Second-order bounds on the dipole moment μ_z of NH₂CHCHCHO

C₃H₅NO is the planar all-trans zigzag NH₂–CH–CH–CH–O, numbered 1 to 5 in that order. Its chain bonds lie in the yz plane at ±30° to +y, with the even atoms towards +z, and all its angles are 120°. It has N1–C2 = 1.36, C2–C3 = 1.37, C3–C4 = 1.45, C4–O5 = 1.22, N–H = 1.01 and C–H = 1.09 Å. Ĥ is the Coulomb Hamiltonian of 6 π electrons (32 more are frozen) in 5 orbitals: π₁² π₂² π₃² of Hartree–Fock (RHF) in cc-pVDZ, and the 2 virtual π combinations closest to the STO-3G space. Its rounded integrals define a finite-basis problem, not the continuum one. Energies are in Eh, with totals counted from E(RHF) = −245.817 Eh. The Fock levels are π₁ −0.536 (39% on N1), π₂ −0.493 (43% on O5), π₃ −0.317 (46% on C3), π₄ 0.206 (38% on C2) and π₅ 0.378. Percentages are uncertified weights of orbitals on atoms and, below, of vectors in excitations i → a of the RHF determinant (only the largest are listed).

ψ is the lowest of 50 ¹A′ states (in Cs), and A is the dipole moment μ_z, Σqz over all charges q, about the centre of nuclear charge (in D). Operators are projected on these states. Enclose ⟨A⟩ in ψ with a width quadratic in the error of the trial states φ: the normalized Møller–Plesset wavefunctions through a given order. A sharp floor under the second level may be used. Bounds are rounded outwards. Widths are taken from the printed bounds; other table entries, intermediate steps and diagnostics use unrounded values.

As exceptions, shares of the width and ratios quoted in the text come from the printed numbers. The bound s on the sine of φ's angle to ψ is rounded up.

The one-electron matrix of A has the rounded eigenvalues −2.07, −1.87, 0.83, 1.35, 1.51, and the frozen electrons add −1.20. Filling the unrounded ones from either end with 3 pairs gives A₋ = −7.5 ≤ A ≤ A₊ = 6.2. The second ¹A′ level (88% π₃ → π₄), rounded down, is β = 0.270. A verified Cholesky factorization of Ĥ − β plus a rank-one term proves that only ψ lies below it (this step needs the whole matrix, and is not timed below). Let E and a be the means in φ, r = (Ĥ − E)φ, σ = ‖r‖ and f = (A − a)φ. By Temple and Eckart, the sine of φ's angle to ψ is at most s = σ/√(σ² + (β − E)²).

For x ⊥ φ, subtracting [Ĥ, |x⟩⟨φ| − |φ⟩⟨x|] from A leaves ⟨A⟩ unchanged since ψ is an eigenstate (the hypervirial theorem). In φ, the mean becomes a′ = a − 2⟨r, x⟩ and the spread ρ = ‖f − Kx‖, where K is Ĥ − E projected off φ. Splitting ψ along and across φ then puts ⟨A⟩ between a′ ∓ 2sρ + s²(A∓ − a′ ∓ 2σ‖x‖), and solving Kx ≈ f removes the term linear in s.

Order 4 has E = −0.0460 and σ = 0.01114, so s = 0.01114/√(0.01114² + 0.3160²) ≈ 0.0353. It has a = 0.9633, ‖f‖ = 2.723 and ⟨r, f⟩ = 0.00640. On f, K has mean 0.56061 and root mean square 0.57288, so the best multiple is x = (0.56061/0.57288²) f = 1.71 f, with ρ = 2.723×√(1 − (0.56061/0.57288)²) ≈ 0.561. With x minimizing ρ among m vectors f, Kf, …:
m | ms | ρ | ‖x‖ | a′ | 2sρ | lower | upper
0 | – | 2.72 | 0 | 0.9633 | 0.192 | 0.76 | 1.17
1 | 0.8 | 0.561 | 4.65 | 0.9414 | 0.0395 | 0.891 | 0.988
2 | 2 | 0.242 | 5.01 | 0.9341 | 0.0171 | 0.906 | 0.958
4 | 4 | 0.0497 | 5.18 | 0.9300 | 0.00350 | 0.915 | 0.941
8 | 6 | 0.00299 | 5.20 | 0.9292 | 0.000211 | 0.918 | 0.937
16 | 8 | 3.36×10⁻⁶ | 5.20 | 0.9292 | 2.37×10⁻⁷ | 0.918 | 0.936

At m = 8 the bounds are 0.9292 − 0.000211 − 0.00124×(8.43 + 0.12) and 0.9292 + 0.000211 + 0.00124×(5.27 + 0.12). The two terms in ρ are then 2.2% of the width, against 94% at m = 0. The last x is 33% π₂ → π₄, 27% π₁ → π₅ and 13% π₃ → π₅, and its largest contributions to a′ − a are −0.0072 (π₃ → π₄), −0.0056 (π₂ → π₄) and −0.0024 (π₃² → π₄²).

Diagonalization gives 0.929102, from which these errors are counted. Each row uses the first m within 15% of its best width, and the last column divides its width by 0.346, the distance from RHF's 1.275 to the uncertified true 0.929 (A₋ or A₊ marks a bound no better than that):
φ | dimension | σ | s | error of a | of the last a′ | width at m = 0 | m used | lower | upper | relative width
RHF | 1 | 0.199 | 0.593 | 0.35 | −0.0074 | 12 | 4 | −3.2 | 3.9 | 21
order 1 | 28 | 0.0795 | 0.251 | 0.31 | −0.011 | 3.8 | 4 | 0.2 | 1.4 | 3.5
order 2 | 50 | 0.0391 | 0.124 | 0.16 | −0.0019 | 1.7 | 8 | 0.79 | 1.02 | 0.66
order 3 | 50 | 0.0208 | 0.0657 | 0.077 | −7.7×10⁻⁵ | 0.79 | 8 | 0.891 | 0.954 | 0.18
order 4 | 50 | 0.0111 | 0.0353 | 0.034 | 8.6×10⁻⁵ | 0.41 | 8 | 0.918 | 0.937 | 0.055
order 6 | 50 | 0.00307 | 0.00972 | 0.0057 | 1.4×10⁻⁵ | 0.11 | 8 | 0.9282 | 0.9297 | 0.0043
order 8 | 50 | 0.000765 | 0.00243 | 0.00058 | 1.0×10⁻⁶ | 0.027 | 16 | 0.929053 | 0.929135 | 0.00024

From order 1 to order 8, s falls 100-fold, the plain width 140-fold and the corrected one 15000-fold. The RHF value, 1.274976998, is first excluded by order 2, and order 8 proves that correlation in this space lowers ⟨A⟩ by 0.345841 to 0.345924 D. ⟨A⟩ is positive, as order 1 is the first to prove. Of the uncertified shift, −0.346, changes of occupation (chiefly π₁ −0.022, π₂ −0.042, π₃ −0.051, π₄ +0.073 and π₅ +0.042) supply −0.146. The other −0.200 is off-diagonal, A_pq times the density matrix, with its largest terms from π₂–π₄ (2×1.15×(−0.0409) ≈ −0.094), π₃–π₄ (2×0.564×(−0.0660) ≈ −0.074) and π₁–π₅ (2×1.40×(−0.0145) ≈ −0.041).

Changing C3–C4 from 1.45 Å, with new orbitals, order 8 gives:
C3–C4 | RHF | range | s | m | ρ | a′ | lower | upper
1.30 Å | 1.27 | [−6.9, 6.2] | 0.0029 | 16 | 5.4×10⁻⁶ | 0.89806 | 0.89799 | 0.89811
1.60 Å | 1.31 | [−8.1, 6.3] | 0.0022 | 16 | 2.2×10⁻⁶ | 0.971587 | 0.971545 | 0.971612
1.70 Å | 1.33 | [−8.5, 6.3] | 0.0021 | 16 | 1.2×10⁻⁶ | 1.002589 | 1.002551 | 1.002611

So ⟨A⟩ rises at each step from 1.30 Å to 1.70 Å.